The terms of spin 5/2 of f⁷ with contact repulsion: a test of Hund's first rule by pair counting

Seven spin-½ fermions occupy the 14 states of one l = 3 shell, without spin–orbit coupling. With n_λ the number of pairs of orbital angular momentum λ,
H = 100 n₀ + 27 n₂ + 18 n₄ + 23 n₆,
scaled and rounded from a contact repulsion. Bound E, the lowest of the six terms of spin 5/2, and compare it with the term that Hund's rules pick.

Bounds are rounded outwards (lower ones down, upper ones up). Gaps and percentages come from the printed numbers.

Hund's term ⁸S occurs once and contains the determinant with m = 3, …, −3 up. That has n₁ = 3, n₃ = 7 and n₅ = 11, so E(⁸S) = 0. Likewise m = 3, 2, 1, 0, −1, −2 up and m = 3 down is a ⁶I state with n₁ = 9/4, n₂ = 5/12, n₃ = 35/6, n₄ = 27/22, n₅ = 113/12 and n₆ ≈ 1.86, so, from the unrounded numbers, E ≤ 76.1.

Minimizing ⟨H⟩ over mean n_λ ≥ 0, under conditions that every state obeys, bounds E from below. Of the 21 pairs, spin 5/2 makes Y = n₁ + n₃ + n₅ = S(S + 1)/2 + 3·7·5/8 = 35/2 triplets. So E ≥ 63.0, at n₁ = 35/2 and n₄ = 7/2. The squares of the charge and spin multipoles of rank k ≤ 6 can't be negative: G_k = 7 + 2 Σ R_k n_λ ≥ 0 and G′_k = 21 + 2 (Σ_(λ odd) − 3 Σ_(λ even)) R_k n_λ ≥ 0, with the 6j symbol R_k = 7(−1)^λ{3 3 λ; 3 3 k}. With v particles unpaired (the seniority), the quasi-spin Casimir gives n₀ = (7 − v)(9 − v)/28. The levels divide into 3 with v = 5 and 3 with v = 7, so n₀ ≤ 2/7.

Each step imposes the violated condition that raises the bound most.
1. G₁ = 7 − (12 n₀ + 11 n₁ + 9 n₂ + 6 n₃ + 2 n₄ − 3 n₅ − 9 n₆)/6 is −26.25 there. Imposing G₁ ≥ 0 gains nothing, but moves the minimum to n₃ = 175/18, n₄ = 7/2 and n₅ = 70/9.
2. G₂ = 7 + (60 n₀ + 45 n₁ + 19 n₂ − 10 n₃ − 30 n₄ − 25 n₅ + 25 n₆)/30 is −56/9 there. Imposing G₂ ≥ 0 gains nothing, but moves the minimum to n₁ = 4, n₃ = 7/2, n₄ = 7/2 and n₅ = 10.
3. G₃ = 7 − (6 n₀ + 3 n₁ − n₂ − 3 n₃ − n₄ + 3 n₅ − n₆)/3 is −7/3 there. Imposing G₃ ≥ 0 gives E ≥ 64.5, at n₁ = 7/2, n₃ = 14/3, n₄ = 35/11, n₅ = 28/3 and n₆ = 7/22.
Now all 13 hold. The linear program's multipliers give a certificate, in which no term after the first is negative in this sector. Using Σ n_λ = 21,
H = 1421/22 + (1799/22) n₀ + (92/11) n₂ + (15/11) G₁ + (15/11) G₂ + (15/22) G₃ − (203/11) (Y − 35/2) ≥ 1421/22.

The best S = 5/2 vector in 7 determinants, with n_λ ≈ 0, 2.89, 0.49, 5.83, 1.93, 8.77, 1.08, gives E ≤ 72.9. Its excess of 8.4 over 64.5 comes from the certificate's terms (multiplier times value in the unrounded state), led by (92/11)·0.488 for n₂ (49%), (15/11)·1.37 for G₂ (22%), (15/22)·2.33 for G₃ (19%) and (15/11)·0.500 for G₁ (8%). The other 2% is rounding. The linear program (2 ms) leaves a gap of 12% of 72.9, that vector's distance to ⁸S. For O cubic in the fermion operators, O†O + OO† ≥ 0 has no three-body part. These T1 and T2 conditions (90 ms) raise the bound to 70.1 (gap 3.8%).
So 70.1 ≤ E − E(⁸S) ≤ 72.9, with the lower bound from the run with T1 and T2, whose own certificate isn't printed. The terms of spin 5/2 obey Hund's first rule, as the sum rules already show.

Lower and upper bounds on the lowest term of each spin, measured from ⁸S:
S | how many | linear program | + T1, T2 | at most
7/2 | 1 | 0.0 | 0.0 | 0.0
5/2 | 6 | 64.5 | 70.1 | 72.9
3/2 | 40 | 110.7 | 120.3 | 124.5
1/2 | 72 | 141.9 | 150.4 | 153.9
The ground state has S = 7/2, and a change of spin costs at least 70.1.